A lower bound from overlapping impurity models for a C₁₁H₁₁ anion with one square in the Hubbard model

The neutral parent is C₁₁H₁₁, with the SMILES [CH2]C(=C)C(=C)C1=C(C=C)C=C1. Its 11 carbons, numbered in that order, have one π orbital each, and the 11 bonds are 1–2–3, 4–5, 6–7–8–9, 10–11, 2–4, 4–6, 6–11 and 7–10. The Hamiltonian is H = −t Σ hᵢⱼ + U Σ nᵢ↑nᵢ↓, where hᵢⱼ = Σσ (c†ᵢσ cⱼσ + h.c.) hops along a bond. Here t = 1 and U = 3, so energies are in units of t.

We bound E₀, the lowest energy of this finite lattice model with 12 π electrons, by writing H as small impurity models plus free electrons.

Bounds are rounded outwards (lower ones down, upper ones up). Gaps and their percentages come from the printed numbers.

The Hückel levels are ±2.375, ±1.817, ±1.157, ±0.850 and 0 (three times), so 12 free electrons leave an open shell, with four in the three orbitals at 0. The best determinant found, which breaks spin symmetry with |n↑ − n↓| up to 0.79, gives −3.878 and a Lanczos vector of spin 0 over 213,444 determinants gives E₀ ≤ −4.798. The difference, 0.920, serves as the correlation energy.

Let P be the spin-summed density matrix of free electrons at a temperature τ. For τ = 0.5, the best of seven tried for single atoms, the chemical potential is 0.20 and the occupations, each rounded from its full value, are 1.99, 1.97, 1.88, 1.78, 1.20 (×3), 0.43, 0.26, 0.08 and 0.03. In P, atom i is tied to just one other orbital, its bath fᵢ ∝ Σ Pᵢⱼcⱼ over j ≠ i. Since 3n↑n↓ = 1.5(n − 1)² + 1.5(n − 1), we take from H, for each atom, the two-orbital piece 1.5(nᵢ − 1)² − vΣσ(c†ᵢσfᵢσ + h.c.) + a(nᵢ − 1) + b(Σσ f†ᵢσfᵢσ − 1), with fᵢ normalized. What remains has no interaction, and the lowest energies of all the parts add up to a lower bound, although the fᵢ overlap. A piece's lowest energy is taken over all electron numbers. Below, fᵢ is row i of 100P, rounded and without its smallest entries, for the first of the equivalent atoms; v, a and b are tuned; and the slack is the piece's mean in the symmetry-averaged trial state less its bound.

atoms | fᵢ ∝ | v | a | b | energy ≥ | slack
1, 3 | 57c₂ − 9c₅ − 7c₃ − 7c₆ − 3c₄ + 3c₁₀ | 0.27 | −0.74 | −0.13 | −0.2056 | 0.147
2 | 57c₁ + 57c₃ + 40c₄ − 4c₁₁ − 3c₅ − 3c₇ | 0.87 | −0.52 | −0.2 | −1.1565 | 0.123
4 | 59c₅ + 47c₆ + 40c₂ − 13c₁₀ − 4c₈ − 3c₁ − 3c₃ | 0.7 | −0.48 | −0.17 | −0.8492 | 0.111
5 | 59c₄ − 9c₁ − 9c₃ − 7c₁₁ − 6c₇ − 5c₆ − 3c₂ + 3c₁₀ | 0.35 | −0.69 | −0.18 | −0.2967 | 0.111
6 | 47c₄ + 45c₁₁ + 39c₇ − 7c₁ − 7c₃ − 7c₉ − 7c₁₀ − 5c₅ | 0.45 | −0.68 | −0.11 | −0.4533 | 0.209
7 | 51c₈ + 44c₁₀ + 39c₆ − 7c₁₁ − 6c₅ − 5c₉ − 3c₂ | 0.49 | −0.65 | −0.11 | −0.5139 | 0.210
8 | 65c₉ + 51c₇ − 14c₁₁ − 4c₄ | 0.72 | −0.54 | −0.17 | −0.8893 | 0.083
9 | 65c₈ − 8c₁₀ − 7c₆ − 5c₇ + 3c₁₁ | 0.39 | −0.71 | −0.22 | −0.3531 | 0.092
10 | 52c₁₁ + 44c₇ − 13c₄ − 8c₉ − 7c₆ + 3c₁ + 3c₃ + 3c₅ | 0.37 | −0.69 | −0.15 | −0.3282 | 0.154
11 | 52c₁₀ + 45c₆ − 14c₈ − 7c₅ − 7c₇ − 4c₂ + 3c₉ | 0.41 | −0.68 | −0.16 | −0.3859 | 0.150

The 11 pieces add up to at least −5.6373. H's one-body matrix less theirs has eigenvalues e = −0.356, 0.336, 0.776, 0.801, 0.802, 0.805, 0.806, 0.808, 0.865, 1.243 and 1.963, and the remainder is Σ e(n − 1) over those orbitals, plus (U/2)(12 − 11) = 1.5. With 12 electrons Σ e(n − 1) is at least −2.522, so E₀ ≥ 1.5 − 2.522 − 5.6373 = −6.6593. The 11 pieces' slacks add up to 1.537, which is 83% of the 1.8613 between this and the upper bound.

With P unrounded, τ sets how far the baths reach. A piece can also be a bond with its baths (orthogonalized to it and each other), any one-body terms and tuned shares of U. Each bound is found and verified in about 0.2 s for atoms and 1.2 s for bonds, and gaps are shares of the correlation energy.

τ | neighbours' share of Σ Pᵢⱼ², i ≠ j | E₀ ≥ from 11 atoms | gap | E₀ ≥ from 11 bonds | gap
0.1 | 90% | −6.693 | 206% | −5.777 | 106%
0.2 | 91% | −6.682 | 205% | −5.765 | 105%
0.3 | 93% | −6.663 | 203% | −5.725 | 101%
0.5 | 96% | −6.633 | 199% | −5.628 | 90%
0.7 | 98% | −6.659 | 202% | −5.583 | 85%
1 | 99% | −6.731 | 210% | −5.575 | 84%
2 | 99.9% | −6.839 | 222% | −5.645 | 92%

At τ = 1, the 15 connected triples with their baths (up to six orbitals, 43 s) give E₀ ≥ −5.205, a gap of 44%. Without baths, the bounds and gaps are −9.397 (500%) for atoms, −7.831 (330%) for bonds, −6.673 (204%) for triples and −5.540 (81%) for connected sets of four. At best, −5.205 ≤ E₀ ≤ −4.798. At other U, the best of those temperatures give:

U | best determinant | E₀ ≤ | τ | E₀ ≥ from atoms | gap | τ | E₀ ≥ from bonds | gap
0.5 | −10.8441 | −10.8883 | 0.1 | −11.2622 | 846% | 0.1 | −11.0241 | 307%
1 | −9.316 | −9.485 | 0.1 | −10.179 | 411% | 0.1 | −9.776 | 172%
2 | −6.394 | −6.970 | 0.1 | −8.279 | 227% | 0.5 | −7.566 | 103%
4 | −1.803 | −2.909 | 0.7 | −5.063 | 195% | 1 | −3.812 | 82%
8 | 4.246 | 3.030 | 2 | 0.284 | 226% | 2 | 1.805 | 101%